Delsarte–Yudin and Cohn–Woo three-point bounds for 57 particles on the sphere S⁶ with the Riesz repulsion 1/r⁶

N = 57 classical particles lie on the unit sphere in ℝ⁷, and r is the chord between two. The energy E sums 1/r⁶ over all 1596 pairs, and E₀ is its minimum.

Bounds are rounded outwards (lower ones down, upper ones up). The percentages that pairs and triples leave or close come from the printed bounds.

With t = x·y = 1 − r²/2, a pair has f(t) = 1/(2 − 2t)³. The zonal polynomials of S⁶ are P₁ = t, P₂ = (7t² − 1)/6, P₃ = (3t³ − t)/2, P₄ = (33t⁴ − 18t² + 1)/16, P₅ = (143t⁵ − 110t³ + 15t)/48, P₆ = (143t⁶ − 143t⁴ + 33t² − 1)/32, … By the addition theorem, each structure factor S_k = 1 + (2/57) Σ_pairs P_k(t) is a sum of squares. For h = Σ c_k P_k,
E = 1624.5 c₀ − 28.5 h(1) + Σ_pairs (f − h) + 28.5 Σ_(k≥1) c_k S_k,
so E₀ ≥ 1624.5 c₀ − 28.5 h(1) if h ≤ f and c₁, c₂, … ≥ 0.

Where should h touch f? The uniform moments are ⟨t^j⟩ = 0, 1/7, 0, 1/21, 0, 5/231, … If S₁ to S_m vanished, a particle's 56 partners would have Σ t^j = 57⟨t^j⟩ − 1 = −1, 50/7, −1, 12/7, −1, 18/77, … up to j = m. Rule m, the Gauss or Radau quadrature for these sums, puts w partners at each root t of a polynomial. As f's derivatives are nonnegative, its Hermite interpolant there is an h ≤ f. Each has c_k ≥ 0, and proves E₀ ≥ 28.5 Σ w f. The last column is the rule's own 1 + Σ w P_(m+1)(t), which no real configuration can make negative. All entries are calculated from the unrounded t and w.
m | polynomial | t (w) | f(t) | lower bound | S_(m+1)
1 | 56t + 1 | −0.018 (56) | 0.1185 | 189 | −8.3
2 | (t + 1)(385t − 43) | −1 (6.53), 0.112 (49.47) | 0.01563, 0.1783 | 254 | −8.2
3 | 343t² + 42t − 43 | −0.421 (24.62), 0.298 (31.38) | 0.04361, 0.3615 | 353.8 | −1.4
4 | (t + 1)(387t² − 2t − 43) | −1 (1.04), −0.331 (27.64), 0.336 (27.32) | 0.01563, 0.05304, 0.4268 | 374.62 | −0.084
5 | 66t³ + 63t² − 8t − 7 | −0.966 (1.21), −0.325 (27.64), 0.337 (27.16) | 0.01644, 0.05369, 0.4294 | 375.22 | 3.7
At m = 6, the rule has a root outside (−1, 1). Rule 5 has S₇ = 0.36, S₈ = 0.55, S₉ = 0.41, S₁₀ = 1.8, S₁₁ = 0.64, and nothing negative up to k = 20, so by duality those degrees add nothing.

For an explicit h of degree 5, round the nodes to −0.95, −0.95, −0.35, −0.35, 0.35, 0.35 (doubled where h is tangent). Calculated unrounded and shown to 5 decimals, f's divided differences are
order 0: 0.01686, 0.01686, 0.05081, 0.05081, 0.45517, 0.45517
order 1: 0.02594, 0.05658, 0.1129, 0.57766, 2.10077
order 2: 0.05107, 0.09387, 0.66394, 2.17587
order 3: 0.07133, 0.43852, 2.1599
order 4: 0.28245, 1.32414
order 5: 0.8013
h = 0.01686 + 0.02594(t + 0.95) + 0.05107(t + 0.95)² + 0.07133(t + 0.95)²(t + 0.35) + 0.28245(t + 0.95)²(t + 0.35)² + 0.8013(t + 0.95)²(t + 0.35)²(t − 0.35)
= 0.11034 + 0.3251t + 0.90899t² + 1.96358t³ + 2.08538t⁴ + 0.8013t⁵
= 0.3395 + 1.10103 P₁ + 1.75411 P₂ + 1.71998 P₃ + 1.01109 P₄ + 0.26897 P₅.
Here f − h = (t + 0.95)²(t + 0.35)²(t − 0.35)² f⁽⁶⁾(ξ)/720 ≥ 0, h(1) = 6.19468 and E₀ ≥ 374.9.

Could real particles follow rule 5? Call its shells A, B, C. The polynomials ℓ_a = Σ ℓ_ak P_k that are 1 on shell a and 0 on the others are 0.0396 − 0.0142 P₁ + 1.0257 P₂, 0.431 − 1.4811 P₁ − 2.0179 P₂, 0.5294 + 1.4953 P₁ + 0.9922 P₂. Sums of their products would be uniform averages, so a pair in shell c, at t, would carry 57 Σ ℓ_ak ℓ_bk P_k(t)/n_k − ℓ_a(1)δ_bc − ℓ_b(1)δ_ac triangles with the other sides a and b, where n_k = 1, 7, 27 counts harmonics. The table uses the unrounded t and ℓ, and takes each triangle on one of its sides.
ab on c | Gram determinant | count
AA on A | −3.607 | 0.036
AB on A | −1.582 | −0.157
AC on A | −0.352 | 0.329
BB on A | −0.35 | 1.259
BC on A | 0.059 | 26.533
CC on A | −0.381 | 0.296
BB on B | 0.613 | 10.541
BC on B | 0.746 | 16.039
CC on B | 0.593 | 9.959
CC on C | 0.735 | 16.01
The count is negative for AB on A. The count is positive, although a negative determinant forbids the triangle, for AA on A, AC on A, BB on A and CC on A.

For three distinct particles x, y, z let u = x·y, v = x·z, p = y·z − uv and q = (1 − u²)(1 − v²). The zonal polynomials of the azimuths about x become Q₀ = 1, Q₁ = p, Q₂ = (6p² − q)/5, Q₃ = (8p³ − 3pq)/5, Q₄ = (80p⁴ − 48p²q + 3q²)/35, Q₅ = (24p⁵ − 20p³q + 3pq²)/7, … Averaged over triples, M_k[i, j] = 55⟨u^i v^j Q_k⟩ + ⟨u^(i+j) (1 − u²)^k⟩ is positive semidefinite, by the same addition theorem, and the Gram determinant requires q ≥ p². A semidefinite program adds this up to total degree D, and interval arithmetic verifies its bound.
D | moments | nearest shells t (w) with w > 0.06, uncertified | lower bound | seconds
10 | 66 | −1 (0.9), −0.9 (0.1), −0.36 (20.1), −0.24 (7.9), 0.34 (26.9) | 375.69 | 0.8
12 | 101 | …, −0.95 (0.1), −0.39 (8), −0.31 (19.4), 0.02 (0.9), 0.34 (26.7) | 375.98 | 2.1
14 | 146 | …, −0.57 (0.3), −0.34 (25), −0.17 (2.6), 0.23 (1.5), 0.34 (25.6) | 376.12 | 7.0
16 | 203 | …, −0.34 (24.3), −0.24 (2.5), −0.04 (1.3), 0.32 (17.4), 0.36 (9.4) | 376.27 | 34

The best of 1000 numerical descents has, numerically, 6 kinds of site (15 + 15 + 12 + 12 + 2 + 1), with t from −1 to 0.565. Its verified energy gives 376.27 ≤ E₀ ≤ 378.24. Pairs alone leave 0.80% of the upper bound. Triples close 15.6% of that at D = 10, 25.2% at D = 12, 29.8% at D = 14 and 34.8% at D = 16, leaving 0.52%.

At D = 12 the gain over pairs (uncertified) falls to 75% without M₀, 43% without M₁, 60% without M₂ and 78% without M₃. It stays above 95% without any one of q ≥ p², M₄ and M₅. These tests don't cover the other constraints. At D = 16, S₁ to S₇ are 0, 0.00033, 0, 0.00073, 0.012, 3.8, 0.054 in the relaxed optimum (where 0 means under 10⁻⁴) and 0.00034, 0.00022, 0.0050, 0.0097, 0.037, 3.7, 0.092 in the trial. On the trial, the certificate's slack comes from penalized triangles (37%), M₃ (20%), M₂ (20%), M₀ (8%), M₄ (8%), M₁ (7%) and smaller terms (under 1%). No pair's slack can exceed the gap, so interval bounds on it show that a ground state has every r ≥ 0.62.